A lower bound on the ⁴P energy of Fe²¹⁺ from three moments of the distance between electrons

In Fe²¹⁺, N = 5 electrons move around a fixed nucleus of charge Z = 26. In atomic units their nonrelativistic Hamiltonian is H = Σ h_i + Σ 1/r_ij, with h = −½∇² − Z/r and the second sum over the 10 pairs. We bound E, the lowest energy with total spin S = 3/2, orbital angular momentum L = 1 and even parity, in the continuum and not just in a basis set. H conserves those and the z components of S and L, so we fix them all. States and levels of H always mean those of this sector. Working is shown rounded, but the final bounds have been verified in interval arithmetic from the exact integrals. Bounds on E are rounded outwards, and the windows between them come from the printed numbers. Some other working uses unrounded values, so its last digits may not match, and a number printed as zero may only be small.

Shells and pairs
The levels of h are −Z²/2n², which is −338 for the K shell (1s) and −84.5 for the L shell (2s and 2p). Call everything orthogonal to them external, or X. There h ≥ −Z²/18 = −37.6. The lowest occupation of the shells is K²L³, with a one-electron energy of −(11/8)Z² = −929.5. Its only ⁴P term comes from the configuration 1s² 2s 2p².

The mean of any function of r₁₂ in a pair state is a combination of the direct and exchange radial integrals F^k and G^k of its k-th Legendre component. For Z = 1 these are:
integral | r₁₂ | 1/r₁₂ | 1/r₁₂²
F⁰(1s,1s) | 35/16 | 5/8 | 2/3
F⁰(1s,2s) | 1007/162 | 17/81 | 0.09007
G⁰(1s,2s) | −896/19683 | 16/729 | 512/10935
F⁰(1s,2p) | 2549/486 | 59/243 | 0.08833
G¹(1s,2p) | −896/2187 | 112/2187 | 256/3645
F⁰(2s,2s) | 2167/256 | 77/512 | 4/105
F⁰(2s,2p) | 2001/256 | 83/512 | 17/420
G¹(2s,2p) | −837/256 | 45/512 | 3/56
F⁰(2p,2p) | 1815/256 | 93/512 | 11/210
F²(2p,2p) | −165/256 | 45/512 | 2/21

They scale as 1/Z, Z and Z². Here are the pair states at Z = 26, with the mean number of pairs that the ⁴P term has in each.
pair | number | integrals | ⟨r₁₂⟩ | ⟨1/r₁₂⟩ | ⟨1/r₁₂²⟩
1s² ¹S | 1 | F⁰ | 0.08413 | 16.25 | 450.7
1s2s ¹S | 1/2 | F⁰ + G⁰ | 0.2373 | 6.027 | 92.54
1s2s ³S | 3/2 | F⁰ − G⁰ | 0.2408 | 4.886 | 29.23
1s2p ¹P° | 1 | F⁰ + (1/3)G¹ | 0.1965 | 6.757 | 75.54
1s2p ³P° | 3 | F⁰ − (1/3)G¹ | 0.2070 | 5.869 | 43.88
2s² ¹S | 0 | F⁰ | 0.3256 | 3.910 | 25.75
2s2p ¹P° | 0 | F⁰ + (1/3)G¹ | 0.2587 | 4.977 | 39.43
2s2p ³P° | 2 | F⁰ − (1/3)G¹ | 0.3425 | 3.453 | 15.29
2p² ¹S | 0 | F⁰ + (2/5)F² | 0.2628 | 5.637 | 61.16
2p² ³P | 1 | F⁰ − (1/5)F² | 0.2776 | 4.266 | 22.53
2p² ¹D | 0 | F⁰ + (1/25)F² | 0.2717 | 4.814 | 37.98
The pairs 2s² ¹S and 2p² ¹S have the same symmetry. The element between them, −G¹(2s,2p)/√3, is 0.07260 for r₁₂ and −1.319 for 1/r₁₂.

The upper bound
Summed over the pairs, the repulsion is 16.25 + (1/2)·6.027 + (3/2)·4.886 + 6.757 + 3·5.869 + 2·3.453 + 4.266 = 62.1, so the hydrogenic state has the energy −867.4. With Z − q in place of Z in its orbitals, it has −(11/8)(Z² − q²) + 2.390(Z − q). That is least at q = 0.869, and gives E ≤ −868.4. Hydrogenic orbitals with the separate charges 25.7 for 1s, 24.7 for 2s and 23.7 for 2p, made orthogonal in order of n, give E ≤ −869.1.

A first lower bound
Bazley's inequality says that 1/r₁₂ ≥ Π(Π r₁₂ Π)⁻¹Π for any projector Π on pair states. For each pair we may choose Π according to where the other electrons are, since that commutes with everything that acts on the pair. Take Π to project on the KK, KL or LL pair states, whichever makes the number of K electrons 2. The resulting Hamiltonian conserves the occupation of the shells. With two K electrons, each pair within the K and L shells keeps a repulsion of 1/⟨r₁₂⟩. The exception is 2s² ¹S with 2p² ¹S, whose 2 × 2 matrix has to be inverted. That gives them 3.273 and 4.055, with −0.9044 between them. All other pairs keep nothing.

In K²L³ the repulsion kept is 11.89 + (1/2)·4.214 + (3/2)·4.152 + 5.090 + 3·4.831 + 2·2.919 + 3.602 = 49.2, which gives an energy of −880.3. In K²L²X, the K and L electrons must have spin 1. Of such terms, 1s² 2s 2p ³P° keeps the least repulsion, 11.89 + (1/2)·4.214 + (3/2)·4.152 + (1/2)·5.090 + (3/2)·4.831 + 2.919 = 32.9. In the same way, each other occupation that occurs in the sector has a floor under its energy.
occupation | one-electron energy ≥ | lowest term | repulsion kept | floor
K²L²X | −882.6 | 1s² 2s 2p ³P° | 32.9 | −849.6
K²LX² | −835.6 | 1s² 2s ²S | 20.2 | −815.4
KL⁴ | −676.0 | – | 0 | −676.0
KL³X | −629.1 | – | 0 | −629.1
KL²X² | −582.1 | – | 0 | −582.1
L⁵ | −422.5 | – | 0 | −422.5
L⁴X | −375.6 | – | 0 | −375.6
L³X² | −328.6 | – | 0 | −328.6
Of the remaining occupations that symmetry doesn't rule out, K²X³ has the lowest floor, −776.8.
Every floor is higher, so E ≥ −880.3.

Spending the spare energy
The other occupations have energy to spare, and we can trade it for more repulsion in the lowest one. Write V = 1/r₁₂, W = Π(Π r₁₂ Π)⁻¹Π and Q = 1 − Π. Bazley's inequality loses Δ = ΠVΠ − W. For any operator Y, expanding (1 − r₁₂Y)†V(1 − r₁₂Y) ≥ 0 gives V ≥ Y + Y† − Y†r₁₂Y. With Y = (1 − τ)W + τVΠ, that is V ≥ ΠVΠ − (1 − τ)²Δ + τ(QVΠ + ΠVQ). The last term takes the pair out of Π, and we remove it by completing a square with any κ > 0:
V ≥ ΠVΠ − (1 − τ)²Δ − τ²σ²/κ − κQ, where σ² = ΠV²Π − (ΠVΠ)².
The best τ is Δκ/(Δκ + σ²), which recovers τΔ. In return, a pair that is outside Π now attracts with strength κ. We use this only where the other electrons' shells are those of K²L³ less a pair in Π, with its own κ and τ for KK, KL and LL pairs, and keep Bazley's inequality elsewhere.

For example, 1s2p ³P° has Δ = 5.869 − 1/0.2070 = 1.04 and σ² = 43.88 − 5.869² = 9.44. For small κ a class of pairs recovers about κΔ²/σ². Summed over the pairs:
pairs | Δ | σ² | Δ²/σ²
KK | 4.36 | 187 | 0.10
KL | 6.79 | 94.3 | 0.49
LL | 1.73 | 11.1 | 0.27

Each other occupation pays for every pair whose removal leaves the same shells as removing a pair from K²L³. Its spare energy, the height of its floor above −880.3, has to cover both that payment and the gain in the bound.
occupation | spare energy | payment
K²L²X | 30.6 | 2κ_KL + 2κ_LL
K²LX² | 64.9 | κ_LL
KL⁴ | 204.3 | 4κ_KK + 6κ_KL
KL³X | 251.2 | κ_KK + 3κ_KL
KL²X² | 298.1 | κ_KL
L⁵ | 457.8 | 10κ_KK
L⁴X | 504.7 | 4κ_KK
L³X² | 551.6 | κ_KK

The occupation with the least to spare for each payment is K²L²X. A unit of its spare energy buys at first 0.49/2 = 0.24 from KL pairs or 0.27/2 = 0.14 from LL pairs. It pays nothing for KK pairs, so only the other occupations limit κ_KK. We optimize the prices in several forms, to two digits, and note which occupation has the least left over.
form | κ_KK | κ_KL | κ_LL | least left over | gain
all equal | 6.7 | 6.7 | 6.7 | K²L²X | 3.7
only KK pairs | 45 | 0 | 0 | L⁵ | 2.2
only KK and KL pairs | 31 | 12 | 0 | K²L²X | 5.0
only KK and LL pairs | 45 | 0 | 13 | K²L²X | 3.4
all free | 35 | 9.6 | 3 | K²L²X | 5.3

The proof
KK pairs: σ²/κ is 187/35 = 5.33, so take τ = 0.45 ≈ 4.36/(4.36 + 5.33). The loss is 0.55²·4.36 + 0.45²·5.33 = 2.40.
KL pairs: σ²/κ is 94.3/9.6 = 9.83, so take τ = 0.41 ≈ 6.79/(6.79 + 9.83). The loss is 0.59²·6.79 + 0.41²·9.83 = 4.01.
LL pairs: σ²/κ is 11.1/3 = 3.69, so take τ = 0.32 ≈ 1.73/(1.73 + 3.69). The loss is 0.68²·1.73 + 0.32²·3.69 = 1.18.
So K²L³ keeps a repulsion of 62.1 − 7.6 = 54.5, for an energy of −875.0. After paying, the lowest other floors are −849.6 − 2·9.6 − 2·3 = −874.8 for K²L²X, −676.0 − 4·35 − 6·9.6 = −873.6 for KL⁴ and −815.4 − 3 = −818.4 for K²LX².

Result
−875.0 ≤ E ≤ −869.1. The window of 5.9 is 9.5% of the hydrogenic state's repulsion, where Bazley's inequality alone left 11.2.